Classical Heisenberg spins on the bcc lattice, with J₁, J₂, J₄, J₅ and J₆

The infinite bcc lattice consists of the integer points (x, y, z) with all three coordinates even or all odd, with metric R² = x² + y² + z². Each site has a classical unit vector S in three dimensions, and H = Σ J Sᵢ·Sⱼ, counting each pair once, with couplings labelled by symmetry class.

class | R² | example | pairs per site
1 | 3 | (0,0,0) to (1,1,1) | 4
2 | 4 | (0,0,0) to (2,0,0) | 3
4 | 11 | (0,0,0) to (3,1,1) | 12
5 | 12 | (0,0,0) to (2,2,2) | 4
6 | 16 | (0,0,0) to (4,0,0) | 3

Bound the ground-state energy per site, E₀, for (J₁, J₂, J₄, J₅, J₆) = (−3, 2, 1, −1, −1), (−8, 7, 4, 2, −1), (8, −1, −4, 1, −4) and (−6, 4, 5, −6, 6).

Decimal bounds are rounded outwards (lower ones down, upper ones up). The field that saturates the spins is rounded up, and gaps come from the printed bounds.

The Luttinger–Tisza method relaxes |S| = 1 on every site to ⟨|S|²⟩ = 1 on average. The energy is then a quadratic form in Fourier modes, so E₀ ≥ min λ(k), where λ is Λ = ½ Σ J e^(ik·r), summed over the separations r. Here k·r = ux + vy + wz.
Λ = 4J₁ cos u cos v cos w + J₂(cos 2u + cos 2v + cos 2w) + 4J₄(cos 3u cos v cos w + cos u cos 3v cos w + cos u cos v cos 3w) + 4J₅ cos 2u cos 2v cos 2w + J₆(cos 4u + cos 4v + cos 4w)

Symmetric points of the zone give:
k₁ = (0°, 0°, 0°): 4J₁ + 3J₂ + 12J₄ + 4J₅ + 3J₆
k₂ = (180°, 0°, 0°): 3J₂ + 4J₅ + 3J₆ − 4J₁ − 12J₄
k₃ = (90°, 90°, 0°): 4J₅ + 3J₆ − J₂
k₄ = (90°, 90°, 90°): 3J₆ − 3J₂ − 4J₅

For (−3, 2, 1, −1, −1), in terms of each class's mean C = ⟨Sᵢ·Sⱼ⟩, the energy per site is E = −12C₁ + 6C₂ + 12C₄ − 4C₅ − 3C₆ ≥ −37. A squared sum of the spins a, b, c, … of a cluster is never negative, and averaging it over the cluster's symmetry images constrains these means. Brackets give the classes of its pairs. Elaborate squares can do better than simple ones, but are listed only where they match the best bound from λ.
On the parallelogram a (1,−1,−1), b (0,0,0), c (4,0,0), d (3,1,1) [ab, cd in class 1; ac, bd in 4; ad in 5; bc in 6], ⟨|a − b + c − d|²⟩ = 4 − 4C₁ + 4C₄ − 2C₅ − 2C₆, so L₁ = 2 − 2C₁ + 2C₄ − C₅ − C₆ ≥ 0.
On the 6-site cluster a (1,1,−1), b (0,0,0), c (2,0,0), d (0,2,0), e (−1,−1,1), f (1,1,1) [ab, ac, ad, be, bf, cf, df in 1; af, bc, bd in 2; cd, ef in a further class 3, with R² = 8; ce, de in 4; ae in 5], ⟨|b + c + d + e − a − f|²⟩ = 6 − 10C₁ + 6C₂ + 4C₄ − 2C₅, so L₂ = 3 − 5C₁ + 3C₂ + 2C₄ − C₅ ≥ 0.
On the tetrahedron a (0,0,0), b (4,0,0), c (1,−1,1), d (1,1,1) [ac, ad in 1; cd in 2; bc, bd in 4; ab in 6], ⟨|b + c + d − a|²⟩ = 4 − 4C₁ + 2C₂ + 4C₄ − 2C₆, so L₃ = 2 − 2C₁ + C₂ + 2C₄ − C₆ ≥ 0.
On a (0,0,0), b (−1,1,1), c (3,1,1), d (1,3,1), e (0,0,2) [ab, be in 1; ae in 2; bd, cd in 3; ac, ad, ce, de in 4; bc in 6], L₄ = ⟨|a − b + c + d + e|²⟩ = 5 − 4C₁ + 2C₂ + 8C₄ − 2C₆ ≥ 0.
On a (0,0,0), b (2,2,0), c (1,1,1), d (3,1,1), e (1,3,1), f (0,0,2) [ac, bc, bd, be, cf in 1; af, cd, ce in 2; ab, de in 3; ad, ae, df, ef in 4; bf in 5], ⟨|a − b + c + d + e + f|²⟩ = 6 − 2C₁ + 6C₂ + 8C₄ − 2C₅, so L₅ = 3 − C₁ + 3C₂ + 4C₄ − C₅ ≥ 0. So E + 369/32 = (9/4)L₁ + (17/16)L₂ + (3/16)L₃ + (9/32)L₄ + (11/16)L₅ ≥ 0.
In floating point, λ = −1, −1, −9, −5 at the symmetric points. The least found is −9, at k₃. A grid of N steps along each reciprocal period misses at most B(2π/N)²/8, where B sums bounds on Λ's second derivatives in those phases. With B = 144, the grids N = 8, 64, 8192 (refined only where needed, in interval arithmetic) each have the least λ = −9, and so prove E₀ ≥ −20.2, −9.18, −9.0001, in 0.4 s.
Collinear spins at azimuth k·r on the site at r, with k = (90°, 90°, 0°), all at polar angle 90° (as whenever none is given), have C = (0, −1/3, 0, 1, 1) and E = −9. So −9.0001 ≤ E₀ ≤ −9. Relative to the size of the upper bound, the gaps were 311% (bonds), 28% (squares) and 0.0011% (Luttinger–Tisza, all from the grid and rounding). The lower bound used only ⟨|S|²⟩ = 1, so it holds for every mode. The uniform mode has eigenvalue −1, so at magnetization M, E ≥ −9.0001 + 8.0001M², and a field h ≥ 16.01, which adds −hM, saturates the spins.

For (−8, 7, 4, 2, −1), E = −32C₁ + 21C₂ + 48C₄ + 8C₅ − 3C₆ ≥ −112.
On the tetrahedron a (3,1,−1), b (0,0,0), c (0,2,0), d (3,1,1) [ad, bc in 2; ab, ac, bd, cd in 4], ⟨|a + b + c + d|²⟩ = 4 + 4C₂ + 8C₄, so L₆ = 1 + C₂ + 2C₄ ≥ 0.
On a (2,0,0), b (0,2,0), c (−1,−1,1), d (1,1,1), e (2,0,2), f (0,2,2) [ad, bd, de, df in 1; ae, bf in 2; ab, cd, ef in 3; ac, bc, ce, cf in 4; af, be in 5], ⟨|a + b + c − d + e + f|²⟩ = 6 − 8C₁ + 4C₂ + 8C₄ + 4C₅ + 2C₃, so 3 − 4C₁ + 2C₂ + 4C₄ + 2C₅ + C₃ ≥ 0. On a (2,0,0), b (0,2,0), c (−1,−1,1), d (1,1,1), e (2,0,2), f (0,2,2) [ad, bd, de, df in 1; ae, bf in 2; ab, cd, ef in 3; ac, bc, ce, cf in 4; af, be in 5], ⟨|a + b + 2c − 2d + e + f|²⟩ = 12 − 16C₁ + 4C₂ + 16C₄ + 4C₅ − 4C₃, so 3 − 4C₁ + C₂ + 4C₄ + C₅ − C₃ ≥ 0. Adding these two cancels C₃ and leaves L₇ = 6 − 8C₁ + 3C₂ + 8C₄ + 3C₅ ≥ 0.
On a (0,0,0), b (2,2,0), c (−1,1,1), d (3,1,1), e (2,0,2), f (0,2,2) [ac, bd, cf, de in 1; ab, ae, af, be, bf, ef in 3; ad, bc, ce, df in 4; cd in 6], ⟨|b + 2c + e − a − 2d − f|²⟩ = 12 − 16C₁ + 16C₄ − 8C₆ − 4C₃, so 3 − 4C₁ + 4C₄ − 2C₆ − C₃ ≥ 0. On a (1,−1,−1), b (0,2,0), c (2,2,0), d (−1,1,1), e (3,1,1), f (0,0,2), g (2,0,2) [bd, ce, df, eg in 1; bc, fg in 2; bf, cg in 3; ab, ac, af, ag, be, cd, dg, ef in 4; ad, ae, bg, cf in 5; de in 6], ⟨|2a + b + c + d + e + f + g|²⟩ = 10 + 8C₁ + 4C₂ + 24C₄ + 12C₅ + 2C₆ + 4C₃, so 5 + 4C₁ + 2C₂ + 12C₄ + 6C₅ + C₆ + 2C₃ ≥ 0. Adding these two with weights 2 and 1 cancels C₃ and leaves L₈ = 11 − 4C₁ + 2C₂ + 20C₄ + 6C₅ − 3C₆ ≥ 0.
On a (1,1,−1), b (2,0,0), c (2,2,0), d (−1,1,1), e (0,0,2), f (0,2,2) [ab, ac, de, df in 1; bc, ef in 2; ad, be, cf in 3; ae, af, bd, cd in 4; bf, ce in 5], ⟨|2a − b − c − 2d + e + f|²⟩ = 12 − 16C₁ + 4C₂ + 16C₄ − 4C₅ − 12C₃, so 3 − 4C₁ + C₂ + 4C₄ − C₅ − 3C₃ ≥ 0. On a (1,1,−1), b (0,0,0), c (2,0,0), d (0,2,0), e (2,2,0), f (1,1,1), g (1,1,3) [ab, ac, ad, ae, bf, cf, df, ef in 1; af, bc, bd, ce, de, fg in 2; be, cd in 3; bg, cg, dg, eg in 4; ag in 6], ⟨|b + c + d + e + g − 2a − f|²⟩ = 10 − 24C₁ + 10C₂ + 8C₄ − 4C₆ + 4C₃, so 5 − 12C₁ + 5C₂ + 4C₄ − 2C₆ + 2C₃ ≥ 0. Adding these two with weights 2 and 3 cancels C₃ and leaves L₉ = 21 − 44C₁ + 17C₂ + 20C₄ − 2C₅ − 6C₆ ≥ 0. So E + 32 = (476/55)L₆ + (116/55)L₇ + (21/55)L₈ + (17/55)L₉ ≥ 0.
Here λ = 42, 10, −2, −32 at the symmetric points. The least found is −32, at k₄.
Coplanar spins with k = (90°, 90°, 90°) have C = (0, −1, 0, −1, 1) and E = −32. So E₀ = −32. The gaps were 250% (bonds) and 0 (squares).

For (8, −1, −4, 1, −4), E = 32C₁ − 3C₂ − 48C₄ + 4C₅ − 12C₆ ≥ −99.
On a (1,1,−1), b (−2,0,0), c (0,0,0), d (2,0,0), e (0,2,0), f (1,1,1) [ac, ad, ae, cf, df, ef in 1; af, bc, cd, ce in 2; be, de in 3; ab, bf in 4; bd in 6], ⟨|a − b + c + d + e + f|²⟩ = 6 + 12C₁ + 4C₂ − 4C₄ − 2C₆, so L₁₀ = 3 + 6C₁ + 2C₂ − 2C₄ − C₆ ≥ 0.
On a (1,1,−1), b (−2,0,0), c (0,0,0), d (1,−1,1), e (0,2,2) [ac, cd in 1; bc in 2; ad, ce in 3; ab, ae, bd, de in 4; be in 5], L₁₁ = ⟨|a − b + c + d − e|²⟩ = 5 + 4C₁ − 2C₂ − 8C₄ + 2C₅ ≥ 0.
On a (0,0,0), b (2,0,0), c (−1,1,1), d (3,1,1) [ac, bd in 1; ab in 2; ad, bc in 4; cd in 6], ⟨|b + d − a − c|²⟩ = 4 + 4C₁ − 2C₂ − 4C₄ − 2C₆, so L₁₂ = 2 + 2C₁ − C₂ − 2C₄ − C₆ ≥ 0.
On the sites of L₄, L₁₃ = ⟨|a + b − c − d + e|²⟩ = 5 + 4C₁ + 2C₂ − 8C₄ − 2C₆ ≥ 0.
On the tetrahedron a (1,1,−1), b (0,2,0), c (−1,−1,1), d (2,0,2) [ab in 1; ad, bc, cd in 4; ac, bd in 5], ⟨|b + d − a − c|²⟩ = 4 − 2C₁ − 6C₄ + 4C₅, so L₁₄ = 2 − C₁ − 3C₄ + 2C₅ ≥ 0. So E + 1538/43 = (25/43)L₁₀ + (66/43)L₁₁ + (269/43)L₁₂ + (111/43)L₁₃ + (20/43)L₁₄ ≥ 0.
Here λ = −27, 5, −7, −13 at the symmetric points. The least found is −27, at k₁. With B = 438, the grids N = 8, 64, 8192 each have the least λ = −27, and so prove E₀ ≥ −60.8, −27.53, −27.0001, in 0.2 s.
Collinear spins with k = (0°, 0°, 0°) have C = (1, 1, 1, 1, 1) and E = −27. So −27.0001 ≤ E₀ ≤ −27. The gaps were 267% (bonds), 32% (squares) and 0.00037% (Luttinger–Tisza, all from the grid and rounding).

For (−6, 4, 5, −6, 6), E = −24C₁ + 12C₂ + 60C₄ − 24C₅ + 18C₆ ≥ −138.
On the sites of L₁₁, L₁₅ = ⟨|a + b − c + d + e|²⟩ = 5 − 4C₁ − 2C₂ + 8C₄ + 2C₅ ≥ 0.
On the tetrahedron a (−2,0,0), b (2,0,0), c (0,−2,2), d (0,2,2) [ac, ad, bc, bd in 5; ab, cd in 6], ⟨|a + b − c − d|²⟩ = 4 − 8C₅ + 4C₆, so L₁₆ = 1 − 2C₅ + C₆ ≥ 0. So E + 54 = (138/11)L₆ + (18/11)L₇ + (30/11)L₁₅ + (189/11)L₁₆ + (9/11)(1 + C₆) ≥ 0.
Here λ = 42, −30, −10, 30 at the symmetric points. A numerical search suggests the line k = (q, q, q). Along it, with t = cos q, λ = −192t⁶ + 240t⁵ + 432t⁴ − 204t³ − 264t² + 30, which is least at t = 0.6872. The least found is −47.9731, at k = (46.6°, 46.6°, 46.6°). With B = 678, the grids N = 8, 64, 8192 have the least λ = −47.6985, −47.8417, −47.9731, and so prove E₀ ≥ −100.0, −48.66, −47.9732, in 0.3 s.
Coplanar spins with k = (46.6°, 46.6°, 46.6°) have C = (0.3243666, −0.0558215, −0.3605799, −0.0001739, −0.9937679) and E ≤ −47.9730. So −47.9732 ≤ E₀ ≤ −47.9730. The gaps were 188% (bonds), 13% (squares) and 0.00042% (Luttinger–Tisza, all from the grid and rounding).